Deep tunnelling of CD₃ in ethyl isocyanate

The CD₃ group of ethyl isocyanate (SMILES CCN=C=O), with the dihedral C–C–N–C near 180°, turns about its C–C bond. In cm⁻¹, on 2π-periodic functions,

H = −3.43 d²/dφ² + V, V = 1279(1 − cos 3φ)/2 − 10(1 − cos 6φ)/2.

V was fitted to MP2/def2-TZVP energies along a relaxed scan, and F = 3.43 comes from the reduced moment of inertia; the rounded numbers define H.

The ground state, of energy E₀, has period 2π/3. The lowest level whose state gains a phase exp(2πi/3) over that angle lies higher by δ. Bound δ without subtracting two energies. All claims are about this model, not about experiment.

Bounds on E₀, δ and the integrals M and R are rounded outwards (lower ones down, upper ones up), but the tabulated q± and ψ± to the nearest. Ratios, percentages and bounds on δ come from the printed numbers.

Put θ = 3φ, let ψ be the ground state, and write M = ∫ψ² dθ and R = ∫ψ⁻² dθ over one period. Write the other state as fψ, with f(θ + 2π) = exp(2πi/3)f(θ). Then δ = min 30.87∫ψ²|f′|²/∫ψ²|f|². Over any period f changes by √3|f|, so by Cauchy–Schwarz 3|f|² ≤ R∫ψ²|f′|², and δ ≥ 92.61/(MR). Since 4·10 < 1279, V rises all the way from θ = 0 to π, and ψ falls. Now try f = 1 + (exp(2πi/3) − 1)t, with t(θ) = R⁻¹∫₀^θ ψ⁻². It has |f|² = 1 − 3t(1 − t), and ψ²t ≤ θ/R up to π, so ∫ψ²|f|² ≥ M − 3π²/R and δ ≤ 92.61/(MR − 3π²).

A rough E₀ is enough. With c = cos θ, exp(3.04c) has local energy 344.2118 − 545.6552c + 295.2882c² ≥ 92.1, which is Barta's lower bound. The state cos^12(θ/2) has ⟨c⟩ = 12/13 and energy 30.87·12²/92 + 1279/26 − 10·25/(13·14) ≈ 48.32 + 49.19 − 1.37. So 92.1 ≤ E₀ ≤ 96.2.

Start at the barrier top with ψ = 1, ψ′ = 0, and follow ψ″ = qψ, q = (V − E₀)/30.87, into the well. By Sturm's comparison a larger q makes ψ larger. On 4 steps of 45°, use q₊ = (max V − 92.1)/30.87 or q₋ = (min V − 96.2)/30.87, with values of ψ± at each step's end:

θ | V | q₋ | q₊ | ψ₋ | ψ₊
180° to 135° | 1279.0 to 1086.7 | 32.09 | 38.45 | 42.8 | 65.2
135° to 90° | 1086.7 to 629.5 | 17.28 | 32.22 | 1320 | 5880
90° to 45° | 629.5 to 182.3 | 2.789 | 17.41 | 8300 | 184000
45° to 0° | 182.3 to 0.0 | −3.116 | 2.922 | held | 1180000

The first entries are cosh(5.664π/4) and cosh(6.201π/4). ψ₋ is held constant from the step on which it would turn down, since the true ψ keeps rising. Integrating exactly, M ≤ 2∫ψ₊² ≤ 6.87×10¹¹ and R ≤ 2∫ψ₋⁻² ≤ 0.354, which already proves δ ≥ 3.80×10⁻¹⁰ cm⁻¹. The table refines the steps, and its starred rows use 95.994 ≤ E₀ ≤ 95.995, from 13 plane waves and a Schur complement.

steps | M | R | δ | upper/lower | time
4 | [1.42×10⁸, 6.87×10¹¹] | [0.322, 0.354] | [3.80×10⁻¹⁰, 2.03×10⁻⁶] | 5300 | 2 ms
20 | [7.30×10⁹, 4.14×10¹⁰] | [0.3227, 0.3249] | [6.88×10⁻⁹, 3.94×10⁻⁸] | 5.7 | 2 ms
100 | [1.42×10¹⁰, 2.18×10¹⁰] | [0.32303, 0.32384] | [1.31×10⁻⁸, 2.02×10⁻⁸] | 1.54 | 7 ms
500 | [1.62×10¹⁰, 1.92×10¹⁰] | [0.32311, 0.32373] | [1.48×10⁻⁸, 1.77×10⁻⁸] | 1.20 | 40 ms
2500 | [1.67×10¹⁰, 1.87×10¹⁰] | [0.32313, 0.32371] | [1.52×10⁻⁸, 1.72×10⁻⁸] | 1.13 | 200 ms
2500* | [1.679×10¹⁰, 1.702×10¹⁰] | [0.3236662, 0.3236757] | [1.681×10⁻⁸, 1.705×10⁻⁸] | 1.014 | 200 ms
20000* | [1.6891×10¹⁰, 1.6920×10¹⁰] | [0.3236703, 0.3236717] | [1.6910×10⁻⁸, 1.6940×10⁻⁸] | 1.0018 | 1.4 s

At 2500 steps the rough E₀ accounts for 89% of ln(upper/lower). In the end E₀ is known to 0.001 cm⁻¹ and δ to 3.0×10⁻¹¹, or 0.18% of itself; subtraction would need both levels to 13 digits (uncertified, it gives 1.6924×10⁻⁸). Half a tunnelling period of the CD₃ group in ethyl isocyanate is about 0.00099 s. Mathieu's deep-well formula 185.22·√(2/π)·s^(3/4)·exp(−4√s), with s = 1279/30.87 ≈ 41.4318 and the term −10(1 − cos 6φ)/2 ignored, gives 1.59×10⁻⁸, or 0.940 times the lower bound.

Gaps and ratios use the printed bounds unless stated. Intermediate decimals and uncertified values are each rounded from full precision. The final bounds are the row with 20000 steps, and the worked staircase is the first row.